Two bosons on a ring with a barrier

Two bosons (ħ = m = 1) move in the continuum on a ring of circumference 10, with −5 ≤ x ≤ 5, in the potential v(x) = 0.2χ[−0.25, 0.25], where χ is 1 on its interval and 0 elsewhere. They have the Gaussian repulsion w(r) = 0.5 exp(−4r²) along the chord r = (10/π)|sin(πΔx/10)|. E is the lowest level without flux. What does a flux Φ of half a quantum do?

Bounds, including those on one-particle levels, are rounded outwards (lower ones down, upper ones up). Gaps come from the printed numbers.

The lowest one-particle levels are:
Φ | orbital | free wavenumber | energy to first order in v | certified at least
0 | 1 | 0 | 0 + 0.0100 | 0.0086
0 | 2, 3 | ±(1/5)π | 0.1974 + 0.0100 ± 0.0098 | 0.1975, 0.2169
0 | 4, 5 | ±(2/5)π | 0.7896 + 0.0100 ± 0.0094 | 0.7902, 0.8090
½ | 1, 2 | ±(1/10)π | 0.0493 + 0.0100 ± 0.0100 | 0.0493, 0.0676
Dropping w gives E ≥ 2 × 0.0086 = 0.0172.

A preliminary trial state gives E ≤ 0.06. Bazley's inequality w ≥ P[P(w + c)⁻¹P]⁻¹P − c holds for any projection P and shift c > 0. If P keeps the orbital products with energy under the cutoff 0.06 + c, all others stay at or above 0.06, and a finite matrix gives the bound. For the orbitals (1,1) alone, ⟨w⟩ ≈ 0.045 would become 1/5.988 − 0.15 ≈ 0.017 at c = 0.15. The cutoff 0.21 keeps (1,1) and (1,2), where 1/(w + 0.15) ≈ [[5.988, 0], [0, 5.336]]. From unrounded entries and orbital energies, H becomes [[0.034, 0], [0, 0.244]], which gives 0.034. The best trial state's main configurations in the first eight orbitals have these uncertified weights.
orbitals | energy | in that matrix's lowest state | in the best trial state
(1,1) | 2 × 0.0086 = 0.0172 | 1.0000 | 0.9817
(2,2) | 2 × 0.1975 = 0.3950 | left out | 0.0095
(3,3) | 2 × 0.2169 = 0.4338 | left out | 0.0071
(1,3) | 0.0086 + 0.2169 = 0.2255 | left out | 0.0008
(4,4) | 2 × 0.7902 = 1.5804 | left out | 0.0004
(5,5) | 2 × 0.8090 = 1.6180 | left out | 0.0004
all others | – | under 0.0005 | 0.0001

Rayleigh–Ritz gives upper bounds, and gaps are relative to w's effect, 0.0347.
c | cutoff | states | lower | upper | gap | time
0.15 | 0.21 | 2 | 0.034 | 0.063 | 84% | 20 ms
0.7 | 0.76 | 6 | 0.0471 | 0.0540 | 20% | 20 ms
3 | 3.06 | 25 | 0.0513 | 0.0527 | 4.0% | 20 ms
10 | 10.06 | 86 | 0.051899 | 0.051968 | 0.20% | 30 ms
30 | 30.06 | 249 | 0.0519268 | 0.0519295 | 0.0078% | 70 ms
So 0.0519268 ≤ E ≤ 0.0519295. The trial state has ⟨w⟩ ≈ 0.0260 and largest natural occupations 1.965, 0.019, 0.014, 0.001.

The same method encloses the other state.
state | bound without w | main orbitals and weight | lower | upper | minus E
lowest level at Φ = ½ | 0.0986 | (1,1), 78% | 0.1426241 | 0.1426264 | [0.0906946, 0.0906996]
The flux raises the ground state by between 0.0906946 and 0.0906996.

Other repulsions give:
w | ground state at Φ = 0 | at Φ = ½ | shift
0.05 exp(−4r²) | [0.02171, 0.02172] | [0.10513, 0.10514] | [0.08341, 0.08343]
0.125 exp(−4r²) | [0.02786, 0.02787] | [0.11365, 0.11366] | [0.08578, 0.08580]
0.25 exp(−4r²) | [0.03701, 0.03703] | [0.12545, 0.12546] | [0.08842, 0.08845]
0.75 exp(−4r²) | [0.06338, 0.06339] | [0.15462, 0.15463] | [0.09123, 0.09125]